O(6) quantum rotors on the body-centred tetragonal lattice

Each site of the infinite body-centred tetragonal lattice (square layers, each site above the centre of a square) has a unit vector n with 6 components, whose squared angular momentum L² has levels l(l + 4). A site has 4 in-plane bonds and 8 interlayer bonds.
H = ½ Σ L_i² − 0.2 Σ_in-plane n_i·n_j − 0.6 Σ_interlayer n_i·n_j.
Bound the ground-state energy per site, e.

Bounds are rounded outwards (lower ones down, upper ones up). Gaps come from the printed bounds.

Write the coupling as −2.8n·γn, where the matrix γ has 1/28 on in-plane bonds and 3/28 on interlayer bonds. Then −1 ≤ γ ≤ 1, and dropping L² gives e ≥ −2.8. Next give each bond the share |γ_ij| of its ends' kinetic energy. Its ground state is rotation invariant, and there it is |γ_ij| times the pendulum L² − 5.6 cos θ, with cos θ = n_i·n_j, which is tridiagonal on the zonal harmonics C_l, since cos θ C_l = ((l + 4)C_(l+1) + l C_(l−1))/(2l + 4). Its off-diagonal entries are negative, so putting any positive numbers in place of the C_l bounds it by the least ratio of a row's value to its C_l. Successive ratios C_l/C_(l−1) = 0.172, 0.112, 0.0932, 1, 1, … give at least −0.9638. The shares add up to ½ per site, so e ≥ −0.482.

Completing a square gives L_i² ≥ div F_i − F_i² for any tangent field F_i. For a matrix B = b(γ), let F_i be the part of (Bn)_i tangent to the sphere, and s = n_i·(Bn)_i. Then L_i² ≥ 5(B_ii − s) + s² − (Bn)_i², and s² − 5s ≥ −25/4. What is left of H is a quadratic form in unit vectors, which its extreme eigenvalue bounds, so
e ≥ (5/2) tr b − 25/8 − ½ max(b² + 5.6γ),
with the trace taken per site and the maximum over −1 ≤ γ ≤ 1. Closed walks, with steps u = 1/28 and v = 3/28, give tr γ² = 4u² + 8v² = 19/196, tr γ³ = 48uv² = 27/1372, tr γ⁴ = 36u⁴ + 288u²v² + 216v⁴ ≈ 0.0327, tr γ⁵ = 1440u³v² + 2880uv⁴ ≈ 0.0143 and tr γ⁶ = 400u⁶ + 7200u⁴v² + 26640u²v⁴ + 8000v⁶ ≈ 0.0167, while tr γ = 0.
b = 2.842 − 0.985γ has tr b = 2.842 and b² + 5.6γ = 8.076964 + 0.00126γ + 0.970225γ² ≤ 9.0485, so e ≥ −0.545.
b = 2.67 − 1.08γ − 0.35γ² has tr b ≈ 2.63607 and b² + 5.6γ = 7.1289 − 0.1672γ − 0.7026γ² + 0.756γ³ + 0.1225γ⁴ ≤ 7.138, so e ≥ −0.104.
b = 2.65 − 1.06γ − 0.28γ² − 0.12γ³ has tr b ≈ 2.62050 and b² + 5.6γ = 7.0225 − 0.018γ − 0.3604γ² − 0.0424γ³ + 0.3328γ⁴ + 0.0672γ⁵ + 0.0144γ⁶ ≤ 7.023, so e ≥ −0.086.
The spherical model's b = √(6.73 − 5.6γ) has tr b ≥ 2.5680 by Gauss quadrature, so e ≥ −0.070.

From above, independent rotors with |ψ|² = exp(κ cos θ) have ⟨cos θ⟩ = m(κ) = I₃(κ)/I₂(κ) and energy (5/8)κm − 2.8m². No κ that was tried goes below 0. Let h = 5.6γn. The Jastrow state |ψ|² = exp(½β Σ n·h) has, by parts, the energy ((5/8)β − ½)⟨n·h⟩. Take β = 0.37. Given the neighbours, n·h has the mean |h|m(β|h|). As m(x)/x falls, |h| ≤ 5.6, and ⟨h²⟩ ≥ 3.04 by Griffiths' inequality, ⟨n·h⟩ ≥ (19/35)m(2.072) ≥ 0.1727, and e ≤ −0.046. Let |ψ|² be the distribution of the directions of Gaussian vectors, each component with covariance R = (5.6 + 2.9 − 5.6γ)^(−1/2). Their correlation ρ ≥ 0.02208 and 0.04176 across bonds gives ⟨n_i·n_j⟩ = (75π/256)ρ ₂F₁(½, ½; 4; ρ²) ≥ 0.02032 and 0.03843. The kinetic energy is ⅛ of the Fisher information under rotations, which forgetting the lengths can't raise. So it is at most (15/4)(R_ii (R⁻¹)_ii − 1) ≤ 0.05314, and e ≤ 0.05314 − 0.4 × 0.02032 − 2.4 × 0.03843 ≤ −0.047.

The table collects the lower bounds, by the degree of b. Gaps to −0.047 are relative to the best trial state's |e|, 0.047.
method | e ≥ | gap | seconds
single bonds | −0.482 | 926% | –
degree 1 | −0.545 | 1060% | 0.002
degree 2 | −0.104 | 121% | 0.003
degree 3 | −0.086 | 83% | 0.003
degree 5 | −0.072 | 53% | 0.009
degree 8 | −0.071 | 51% | 0.01
square root | −0.070 | 49% | 0.2
So −0.070 ≤ e ≤ −0.047. Second-order perturbation theory gives −(2 × 0.04 + 4 × 0.36)/30 ≈ −0.051, which isn't excluded. Spin waves give −2.8 + 5/2 × 2.328 ≈ 3.02, above a trial state.

With N components, the coupling scaled as N(N − 1), and the better lower bound's gap relative to the size of the upper bound:
N | factor | e ≥ (bonds) | e ≥ (square root) | e ≤ | state | gap
2 | 1/15 | −0.0331 | −0.0111 | −0.0031 | Jastrow | 258%
3 | 0.2 | −0.0981 | −0.0187 | −0.0094 | Jastrow | 99%
5 | 2/3 | −0.3236 | −0.0491 | −0.0310 | Jastrow | 58%
9 | 2.4 | −1.151 | −0.156 | −0.120 | Gaussian | 30%
16 | 8 | −3.813 | −0.487 | −0.422 | Gaussian | 15%
32 | 496/15 | −15.654 | −1.936 | −1.804 | Gaussian | 7.3%